Bounds from the relative motion of a pair: 6 electrons (5 up, 1 down) in a 2D trap at coupling 5

In the 2D continuum and in oscillator units, 6 electrons (5 up, 1 down) have H = Σ (pᵢ² + rᵢ²)/2 + Σ 5/rᵢⱼ, with 15 pairs. Bound the lowest energy E.

Final and intermediate bounds are rounded outwards (lower ones down, upper ones up), with their coefficients rounded in the safe direction. Gaps come from the printed bounds.

1. Hall and Post's identity. Σ pᵢ² = ((Σ pᵢ)² + Σ (pᵢ − pⱼ)²)/6, and the same holds for positions. So H is the centre of mass, at 1, plus 1/3 of a sum over pairs of h = −∇² + r²/4 + 15/r. Total spin at least 2 makes at least 3·6·4/8 + 3 = 12 of the 15 pairs triplets on average, and those are odd in r. Odd levels lie higher, so that least number is the worst case.

2. The pair. If φu > 0 and Q = r(h − ε)(φu)/φ ≥ 0, then h ≥ ε at that angular momentum, by Barta's inequality. The polynomial u is the series solution of Q = 0, cut off and rounded down.
Even pairs are lowest at ℓ = 0.
ε = 7.5, φ = exp(−0.075r²): Q = −ru″ − (1 − 0.3r²)u′ + (15 − 7.2r + 0.2275r³)u.
Then u = 1 + 15r gives Q ≥ 217.8r − 103.5r² + 0.2275r³ + 3.412r⁴ ≥ r(r − 3.16)²(21.79 + 3.412r), term by term.
ε = 7.7, φ = exp(−0.13r²): Q = −ru″ − (1 − 0.52r²)u′ + (15 − 7.18r + 0.1824r³)u.
Then u = 1 + 15r + 54.4r² gives Q ≥ 0.22r + 716.1r² − 333.9r³ + 2.736r⁴ + 9.922r⁵ ≥ r²(r − 3.259)²(67.407 + 9.922r), term by term.
ε = 7.97, φ = exp(−0.2r²): Q = −ru″ − (1 − 0.8r²)u′ + (15 − 7.17r + 0.09r³)u.
Then u = 1 + 15r + 54.4r² + 80.0r³ + 56.0r⁴ gives Q ≥ 0.23r + 0.45r² + 1.082r³ + 459.7r⁴ − 217.5r⁵ + 7.2r⁶ + 5.04r⁷ ≥ r⁴(r − 3.35)²(40.96 + 5.04r), term by term.
Odd pairs are lowest at ℓ = 1.
ε = 7.8, φ = r·exp(−0.13r²): Q = −ru″ − (3 − 0.52r²)u′ + (15 − 6.76r + 0.1824r³)u.
Then u = 1 + 5r gives Q ≥ 68.24r − 31.2r² + 0.1824r³ + 0.912r⁴ ≥ r(r − 3.311)²(6.2216 + 0.912r), term by term.
ε = 8.04, φ = r·exp(−0.19r²): Q = −ru″ − (3 − 0.76r²)u′ + (15 − 6.52r + 0.1056r³)u.
Then u = 1 + 5r + 8.5r² + 6.5r³ gives Q ≥ 0.48r + 1.2r² + 55.1r³ − 27.1r⁴ + 0.897r⁵ + 0.686r⁶ ≥ r³(r − 3.22)²(5.314 + 0.686r), term by term.
ε = 8.15, φ = r·exp(−0.22r²): Q = −ru″ − (3 − 0.88r²)u′ + (15 − 6.39r + 0.0564r³)u.
Then u = 1 + 5r + 8.57r² + 6.73r³ + 2.55r⁴ gives Q ≥ 0.05r + 0.05r² + 0.1273r³ + 13.29r⁴ − 6.836r⁵ + 0.3795r⁶ + 0.1438r⁷ ≥ r⁴(r − 3.198)²(1.2992 + 0.1438r), term by term.
The first polynomials give E ≥ 1 + 7.5 + 4·7.8 = 39.7, and the last E ≥ 1 + 7.97 + 4·8.15 = 41.57.

3. A tangent instead. 1/r is convex in r², so 1/r ≥ 3/(2d) − r²/(2d³) for any d > 0, which leaves a solvable oscillator. The sum of rᵢⱼ² is the particle number times the sum of squared distances from the centre of mass, so only the relative modes soften, to a frequency Ω. Here Ω² = 1 − 30/d³ and the constant is 112.5/d. Filling shells, the relative modes give at least 11Ω. At and near the optimized d:
d = 3.3: Ω = √(1 − 30/3.3³) ≥ 0.4064 and E ≥ 1 + 11·0.4064 + 112.5/3.3 ≥ 39.56
d = 4.1: Ω = √(1 − 30/4.1³) ≥ 0.7514 and E ≥ 1 + 11·0.7514 + 112.5/4.1 ≥ 36.70

4. A trial state. Fill the unit oscillator's orbitals, labelled by right and left circular quanta: (0,0) (1,0) (0,1) (2,0) (0,2) for spin up; (0,0) for spin down. The pair distribution follows from the form factors ⟨a|e^(ik·r)|b⟩, quoted without e^(−x/2), where x = k²/2. Each mode contributes the Laguerre polynomial Lₙ(y) on the diagonal, and the squared modulus (m!/n!)y^(n−m)[Lₘ^(n−m)(y)]² between m < n quanta, with y = x/2. The squared form factors between different orbitals are x/2 for (0,0)(1,0), (0,0)(0,1); x²/8 for (0,0)(2,0), (0,0)(0,2); x²/4 for (1,0)(0,1); x − x²/2 + x³/16 for (1,0)(2,0), (0,1)(0,2); x³/16 for (1,0)(0,2), (0,1)(2,0); x⁴/64 for (2,0)(0,2).
The diagonal form factors sum to 6 − 3x + x²/4, whose square is 36 − 36x + 12x² − 3x³/2 + x⁴/16.
Exchange removes the sum of all squared moduli, 5 + 2x² + x⁴/16 (spin up) and 1 (spin down).
Halving the rest, Σ⟨e^(ik·rᵢⱼ)⟩ = (15 − 18x + 5x² − 3x³/4)e^(−x). By Fourier transformation, xʲe^(−x) adds to ⟨rˢ⟩ the Gaussian's value times (−s/2)(1 − s/2)…(j − 1 − s/2).
In Σ⟨1/rᵢⱼ⟩ the powers of x count as 1, 1/2, 3/4, 15/8 times √(π/2), which gives (15 − 9 + 15/4 − 45/32)·√(π/2) ≤ 10.458.
No particle can lose a quantum, so the centre of mass is in its ground state, and the relative motion has the oscillator energy 6 + 5 = 11, half of it kinetic.

5. The upper bound. Stretching only the relative coordinates by t gives ⟨H⟩ ≤ 1 + 11/(2t²) + 11t²/2 + 52.29/t. At t = 1.75, E ≤ 49.52.

Result: 41.57 ≤ E ≤ 49.52. Relative to the trial energy's rise above the free level, 49.52 − 12 = 37.52, the gaps are 26.2% (first polynomial), 21.2% (last polynomial) and 26.5% (tangent). The pair's numerical solution, which guided each ε, would raise 41.57 to 41.94 (uncertified).

Second case. 6 electrons (5 up, 1 down) have H = Σ (pᵢ² + rᵢ²)/2 + Σ 8/rᵢⱼ, with 15 pairs.

1. Hall and Post's identity. Σ pᵢ² = ((Σ pᵢ)² + Σ (pᵢ − pⱼ)²)/6, and the same holds for positions. So H is the centre of mass, at 1, plus 1/3 of a sum over pairs of h = −∇² + r²/4 + 24/r. Total spin at least 2 makes at least 3·6·4/8 + 3 = 12 of the 15 pairs triplets on average, and those are odd in r.

2. The pair.
Even pairs are lowest at ℓ = 0.
ε = 10.0, φ = exp(−0.05r²): Q = −ru″ − (1 − 0.2r²)u′ + (24 − 9.8r + 0.24r³)u.
Then u = 1 + 24r gives Q ≥ 566r − 231r² + 0.24r³ + 5.76r⁴ ≥ r(r − 3.65)²(42.28 + 5.76r), term by term.
ε = 10.3, φ = exp(−0.11r²): Q = −ru″ − (1 − 0.44r²)u′ + (24 − 9.86r + 0.2016r³)u.
Then u = 1 + 24r + 140r² + 340r³ gives Q ≥ 6.14r + 73.9r² + 6900r³ − 2900r⁴ + 28.2r⁵ + 68.5r⁶ ≥ r³(r − 3.622)²(524.41 + 68.5r), term by term.
ε = 10.66, φ = exp(−0.205r²): Q = −ru″ − (1 − 0.82r²)u′ + (24 − 9.84r + 0.0819r³)u.
Then u = 1 + 24r + 141r² + 351r³ + 454r⁴ + 332r⁵ + 138r⁶ gives Q ≥ 2.16r + 8.52r² + 3.881r³ + 7.585r⁴ + 33.30r⁵ + 1435r⁶ − 641.8r⁷ + 27.19r⁸ + 11.30r⁹ ≥ r⁶(r − 3.623)²(109.06 + 11.30r), term by term.
Odd pairs are lowest at ℓ = 1.
ε = 10.2, φ = r·exp(−0.065r²): Q = −ru″ − (3 − 0.26r²)u′ + (24 − 9.68r + 0.2331r³)u.
Then u = 1 + 8r gives Q ≥ 182r − 75.4r² + 0.233r³ + 1.86r⁴ ≥ r(r − 3.635)²(13.755 + 1.86r), term by term.
ε = 10.4, φ = r·exp(−0.125r²): Q = −ru″ − (3 − 0.5r²)u′ + (24 − 9.4r + 0.1875r³)u.
Then u = 1 + 8r + 22r² gives Q ≥ 6.6r + 456r² − 185r³ + 1.5r⁴ + 4.12r⁵ ≥ r²(r − 3.75)²(32.4 + 4.12r), term by term.
ε = 10.66, φ = r·exp(−0.19r²): Q = −ru″ − (3 − 0.76r²)u′ + (24 − 9.14r + 0.1056r³)u.
Then u = 1 + 8r + 22r² + 30r³ + 23r⁴ gives Q ≥ 6.86r + 10.9r² + 0.465r³ + 347r⁴ − 138r⁵ + 3.16r⁶ + 2.42r⁷ ≥ r⁴(r − 3.947)²(22.263 + 2.42r), term by term.
The first polynomials give E ≥ 1 + 10.0 + 4·10.2 = 51.8, and the last E ≥ 1 + 10.66 + 4·10.66 = 54.3.

3. A tangent instead. Here Ω² = 1 − 48/d³ and the constant is 180/d. Filling shells, the relative modes give at least 11Ω. At and near the optimized d:
d = 3.76: Ω = √(1 − 48/3.76³) ≥ 0.3114 and E ≥ 1 + 11·0.3114 + 180/3.76 ≥ 52.29
d = 4.7: Ω = √(1 − 48/4.7³) ≥ 0.7332 and E ≥ 1 + 11·0.7332 + 180/4.7 ≥ 47.36

4. A trial state. As in the last case.

5. The upper bound. Stretching only the relative coordinates by t gives ⟨H⟩ ≤ 1 + 11/(2t²) + 11t²/2 + 83.664/t. At t = 2, E ≤ 66.21.

Result: 54.3 ≤ E ≤ 66.21. Relative to the trial energy's rise above the free level, 66.21 − 12 = 54.21, the gaps are 26.6% (first polynomial), 22.0% (last polynomial) and 25.7% (tangent). The pair's numerical solution would raise 54.3 to 55.15 (uncertified).